Is the ground state in a magnetic field rotationally symmetric?

(a) A particle in the plane has H = −∇² − BL + B²r²/4 + v, with L its angular momentum, B = 2 and v = r²/4 + 8/r⁴. Let E(m) be its lowest energy with L = m. Without a field the ground state has m = 0. Prove or refute that it still has.
(b) As in (a), with B = 4.
(c) As in (a), with B = 6.

Bounds are rounded outwards (lower ones down, upper ones up). Differences and percentages come from the rounded numbers as printed.

(a) For ψ = rᵐe^(imθ)f(r) with m ≥ 0, f is a radial function in 2m + 2 dimensions with V = v + B²r²/4 − mB, and E(−m) = E(m) + 2mB.

For m = 4, V = 5r²/4 − 8 + 8/r⁴. Take f = φ = e^(−r²/2), so that f′/φ = −r. Averaging over the normalized φ², ⟨rⁿ⁺²⟩/⟨rⁿ⟩ = (n + 10)/2, so ⟨1/r⁴⟩ = 1/12 and ⟨r²⟩ = 5. Then
  kinetic = ⟨r²⟩ = 5
  potential = ⟨5r²/4 − 8 + 8/r⁴⟩ = 25/4 − 8 + 2/3 = −13/12
and E(4) ≤ 5 − 13/12 = 47/12 < 3.92.

For m = 0, V = 5r²/4 + 8/r⁴. For real W(r), integrating ‖ψ′ + Wψ‖² by parts gives H = A†A + U, with A = d/dr + W and U = V + div W − W², where div W = W′ + W/r (it is enough to treat ψ that vanish near r = 0). As A†A ≥ 0, E(0) ≥ inf U, and a number lies under U if the difference can be written with no negative term. With W = ar, U = (5/4 − a²)r² + 2a + 8/r⁴, and inf U is largest near a = 0.408. For W = r/2,
  div W = 1 and W² = r²/4
  U = r² + 1 + 8/r⁴
  r⁴(U − 19/4) = r⁶ − 15r⁴/4 + 8 = (r² − 5/2)²(r² + 5/4) + 3/16 ≥ 0
so E(0) ≥ 19/4 = 4.75.

So the claim is false. Uncertified, the levels for m = 0 to 5 are 7.131, 5.495, 4.519, 4.035, 3.863 and 3.868. The proved E(0) − E(4) ≥ 4.75 − 3.92 = 0.83 is 25% of the numerical difference.

(b) For m = 5, V = 17r²/4 − 20 + 8/r⁴. Take f = φ = r e^(−r²), so that f′/φ = 1/r − 2r. Averaging over the normalized φ², ⟨rⁿ⁺²⟩/⟨rⁿ⟩ = (n + 14)/4, so ⟨1/r⁴⟩ = 2/15, ⟨1/r²⟩ = 1/3 and ⟨r²⟩ = 7/2. Then
  kinetic = ⟨4r² − 4 + 1/r²⟩ = 14 − 4 + 1/3 = 31/3
  potential = ⟨17r²/4 − 20 + 8/r⁴⟩ = 119/8 − 20 + 16/15 = −487/120
and E(5) ≤ 31/3 − 487/120 = 251/40 < 6.28.

For m = 0, V = 17r²/4 + 8/r⁴. With W = ar, U = (17/4 − a²)r² + 2a + 8/r⁴, and inf U is largest near a = 0.622. For W = r,
  div W = 2 and W² = r²
  U = 13r²/4 + 2 + 8/r⁴
  r⁴(U − 81/8) = 13r⁶/4 − 65r⁴/8 + 8 = (r² − 5/3)²(13r²/4 + 65/24) + 103/216 ≥ 0
so E(0) ≥ 81/8 > 10.12.

So the claim is false. Uncertified, the levels for m = 0 to 5 are 14.978, 11.542, 9.157, 7.625, 6.702 and 6.174. The proved E(0) − E(5) ≥ 10.12 − 6.28 = 3.84 is 44% of the numerical difference.

(c) For m = 5, V = 37r²/4 − 30 + 8/r⁴. Take f = φ = r e^(−3r²/2), so that f′/φ = 1/r − 3r. Averaging over the normalized φ², ⟨rⁿ⁺²⟩/⟨rⁿ⟩ = (n + 14)/6, so ⟨1/r⁴⟩ = 3/10, ⟨1/r²⟩ = 1/2 and ⟨r²⟩ = 7/3. Then
  kinetic = ⟨9r² − 6 + 1/r²⟩ = 21 − 6 + 1/2 = 31/2
  potential = ⟨37r²/4 − 30 + 8/r⁴⟩ = 259/12 − 30 + 12/5 = −361/60
and E(5) ≤ 31/2 − 361/60 = 569/60 < 9.49.

For m = 0, V = 37r²/4 + 8/r⁴. With W = ar, U = (37/4 − a²)r² + 2a + 8/r⁴, and inf U is largest near a = 0.812. For W = r,
  div W = 2 and W² = r²
  U = 33r²/4 + 2 + 8/r⁴
  r⁴(U − 17) = 33r⁶/4 − 15r⁴ + 8 = (r² − 4/3)²(33r²/4 + 5/2) + (9/2)(r² − 8/9)² ≥ 0
so E(0) ≥ 17.

So the claim is false. Uncertified, the levels for m = 0 to 5 are 24.120, 18.863, 15.010, 12.342, 10.578 and 9.445. The proved E(0) − E(5) ≥ 17 − 9.49 = 7.51 is 51% of the numerical difference.